Heat-bath dynamics of the Blume–Emery–Griffiths chain

Each site of an infinite chain has a spin +, 0 or −. A configuration's weight has a factor 3 for each bond ++ or −− and 2 for each spin +. At rate 1 each site is redrawn given all the others. Bound the generator's gap Δ in equilibrium.

All bounds are rounded outwards (lower ones down, upper ones up). The percentage width comes from the printed bounds.

Minus the generator is H = Σhᵢ, with projectors hᵢ = 1 − (conditional average over site i). In each context, with a dot for that site, the odds of +:0:− are
18:1:1 in +·+
6:1:1 in +·0 0·+
6:1:3 in +·− −·+
2:1:1 in 0·0
2:1:3 in 0·− −·0
2:1:9 in −·−

Path coupling gives Δ ≥ κ if a one-site difference between two copies always heals faster, by κ, than it spreads. The difference heals at rate 1, and spreads at the total variation by which it shifts a neighbour's law. When the site beyond is +, 0, −, that is:
difference | either side | worst total
+/0 | 3/20, 1/4, 4/15 | 8/15
+/− | 3/10, 5/12, 9/20 | 9/10
0/− | 7/40, 1/4, 1/4 | 1/2
So κ = 1 − 9/10 = 1/10.

On 2 free sites (in parentheses) between fixed ones, the slowest blocks of H are
0(++,+0,+−,0+,00,0−,−+,−0,−−)− (and 1 more with this spectrum): [[78,−12,−36,−15,0,0,−15,0,0], [−72,168,−36,0,−30,0,0,−30,0], [−72,−12,164,0,0,−20,0,0,−60], [−90,0,0,185,−20,−60,−15,0,0], [0,−60,0,−40,190,−60,0,−30,0], [0,0,−40,−40,−20,160,0,0,−60], [−90,0,0,−15,0,0,205,−10,−90], [0,−60,0,0,−30,0,−20,200,−90], [0,0,−40,0,0,−20,−20,−10,90]]/120, characteristic polynomial x(x − 2)⁴(720x⁴ − 2880x³ + 4188x² − 2616x + 589), eigenvalues 0, 0.581, 0.911, 1.09, 1.42, …
−(++,+0,+−,0+,00,0−,−+,−0,−−)−: [[48,−6,−18,−6,0,0,−18,0,0], [−36,94,−18,0,−10,0,0,−30,0], [−36,−6,92,0,0,−5,0,0,−45], [−36,0,0,94,−10,−30,−18,0,0], [0,−20,0,−20,100,−30,0,−30,0], [0,0,−10,−20,−10,85,0,0,−45], [−36,0,0,−6,0,0,92,−5,−45], [0,−20,0,0,−10,0,−10,85,−45], [0,0,−10,0,0,−5,−10,−5,30]]/60, characteristic polynomial x(x − 2)⁴(60x² − 89x + 31)(60x² − 151x + 93), eigenvalues 0, (89 − √481)/120, (89 + √481)/120, 1.08, 1.44, …

A short certificate, checked exactly, is M = {h₁,h₂} + ΣᵢΣ_P aᵢ(P) Pᵢ ≥ 0, where h = ΣP, with one projector P for each context:
context | a₁, a₂ | 1 − Σa
+·+, 0·0, −·0, −·− | 0.4, 0.35 | 0.25
+·0 | 0.3, 0.45 | 0.25
+·− | 0.2, 0.55 | 0.25
0·+ | 0.45, 0.3 | 0.25
0·− | 0.35, 0.4 | 0.25
−·+ | 0.55, 0.2 | 0.25
The anticommutators have total weight 1 at distance 1, as in H², and farther terms commute and have products ≥ 0. So the translates of M add up to at most H² − 0.25H, and Δ ≥ 0.25.

The transfer matrix on +, 0, − is [[6,1,1], [2,1,1], [2,1,3]]. From x³ − 10x² + 22x − 8 = 0 its top eigenvalue is 7.034, with left vector (1, 0.2157, 0.3014) and right (1, 0.4313, 0.6027). Unrounded, these give P(++) = 0.6692, P(+0) = 0.0481, P(+−) = 0.0672, P(0+) = 0.0481, P(00) = 0.0104, P(0−) = 0.0145, P(−+) = 0.0672, P(−0) = 0.0145, P(−−) = 0.0608.

Upper bounds. A test function Σₓe^(ikx)uₓ gives Δ ≤ f/S, its Dirichlet form over its variance, per site. Below, [w] is 1 where the string w occurs and 0 elsewhere. For u = spin at k = 0, f sums probability × rate × |change|² over one direction of each move that contributes: +(0→+)+ 0.03171 × 9/10 × 1; +(0→+)0 0.006839 × 3/4 × 1; +(0→+)− 0.009557 × 3/5 × 1; +(−→+)+ 0.03171 × 9/10 × 4; +(−→+)0 0.006839 × 3/4 × 4; +(−→+)− 0.02867 × 3/5 × 4; +(−→0)+ 0.03171 × 1/20 × 1; +(−→0)0 0.006839 × 1/8 × 1; +(−→0)− 0.02867 × 1/10 × 1; 0(0→+)+ 0.006839 × 3/4 × 1; 0(0→+)0 0.001475 × 1/2 × 1; 0(0→+)− 0.002061 × 1/3 × 1; 0(−→+)+ 0.006839 × 3/4 × 4; 0(−→+)0 0.001475 × 1/2 × 4; 0(−→+)− 0.006183 × 1/3 × 4; 0(−→0)+ 0.006839 × 1/8 × 1; 0(−→0)0 0.001475 × 1/4 × 1; 0(−→0)− 0.006183 × 1/6 × 1; −(0→+)+ 0.009557 × 3/5 × 1; −(0→+)0 0.002061 × 1/3 × 1; −(0→+)− 0.002880 × 1/6 × 1; −(−→+)+ 0.02867 × 3/5 × 4; −(−→+)0 0.006183 × 1/3 × 4; −(−→+)− 0.02592 × 1/6 × 4; −(−→0)+ 0.02867 × 1/10 × 1; −(−→0)0 0.006183 × 1/6 × 1; −(−→0)− 0.02592 × 1/12 × 1. S is the Fourier sum of the covariances at all distances, and both come from unrounded values. The best few distinct bounds from each length of string, with k the best multiple of π/2 or π/3 for each u:
u | mean | covariance at distance 0, 1, … | k | S | f | Δ ≤
spin | 0.642 | 0.515, 0.183, 0.0655 | 0 | 1.085 | 0.3960 | 0.365
[+] | 0.785 | 0.169, 0.0537, 0.0188 | 0 | 0.3348 | 0.1352 | 0.404
[−] | 0.142 | 0.122, 0.0405, 0.0143 | 0 | 0.24744 | 0.096003 | 0.388
[+] − [0] | 0.712 | 0.351, 0.0771, 0.0244 | 0 | 0.5807 | 0.3074 | 0.530
[++] | 0.669 | 0.221, 0.123, 0.0391 | 0 | 0.588 | 0.295 | 0.502
[−−] | 0.0608 | 0.0571, 0.0222, 0.00736 | 0 | 0.1243 | 0.07224 | 0.582
[+++] | 0.571 | 0.245, 0.161, 0.0895 | 0 | 0.834 | 0.489 | 0.587
[−−−] | 0.0259 | 0.0252, 0.0104, 0.00404 | 0 | 0.05824 | 0.04517 | 0.776
Optimizing u on 2, 3, 4, 5 sites (6, 18, 54, 162 parameters, 0.2 s) gives Δ ≤ 0.363, 0.360, 0.3583, 0.3581 at k = 0.

Lower bounds. Let εₘ be the least nonzero level of m consecutive terms with the worst fixed boundary. Terms more than 1 apart commute, so their products are ≥ 0, and ‖h‖ ≤ 1. Squaring the block and adding its translates, as Knabe did, then gives Δ ≥ (mεₘ − 1)/(m − 1). Gosset and Mozgunov's weights j(m + 1 − j) on the terms give (35/32)(ε₅ − 1/7) at m = 5. More flexibly, a semidefinite program makes Σᵢⱼhᵢhⱼ/(m − |i − j|) − γΣhᵢ/m + Y⊗1 − 1⊗Y ≥ 0 on the block, where Y acts on the excited states of m − 1 terms, within each class of strings that they connect. Over all translates Y cancels and only distant products are missing, so H² ≥ γH and Δ ≥ γ.
m | largest matrix | εₘ ≥ | that boundary | Knabe | Gosset–Mozgunov | unknowns in Y | γ | seconds
2 | 9 | 0.5589 | −…− | 0.1178 | 0.1178 | 27 | 0.261 | 0.05
3 | 27 | 0.4271 | −…− | 0.140 | 0.176 | 324 | 0.322 | 0.2
4 | 81 | 0.3816 | −…− | 0.175 | 0.216 | 3159 | 0.3484 | 10
5 | 243 | 0.3650 | −…− | 0.206 | 0.242 | – | not run | 0.4

What mattered at m = 3. Each version of that inequality is limited by a worst block state (uncertified), whose products at distance 0, 1, … add up to about the best γ, in units of its energy. With Y = 0 it has 25, 50, 25% of its energy on successive terms, whereas Y forces equal shares.
version | % of its energy in the leading contexts | products by distance | γ
Y = 0 | −·−: 32, +·−: 24, −·+: 24, 0·−: 6, the rest: 14 | 1.000, −0.860, 0.004 | 0.143
no products beyond distance 1 | +·−: 24, −·+: 24, −·−: 22, +·+: 9, the rest: 21 | 1.000, −0.730 | 0.269
full | +·−: 24, −·+: 24, +·+: 18, −·−: 13, the rest: 21 | 1.000, −0.694, 0.016 | 0.322

So 0.3484 ≤ Δ ≤ 0.3581, a width of 2.7% of the upper bound.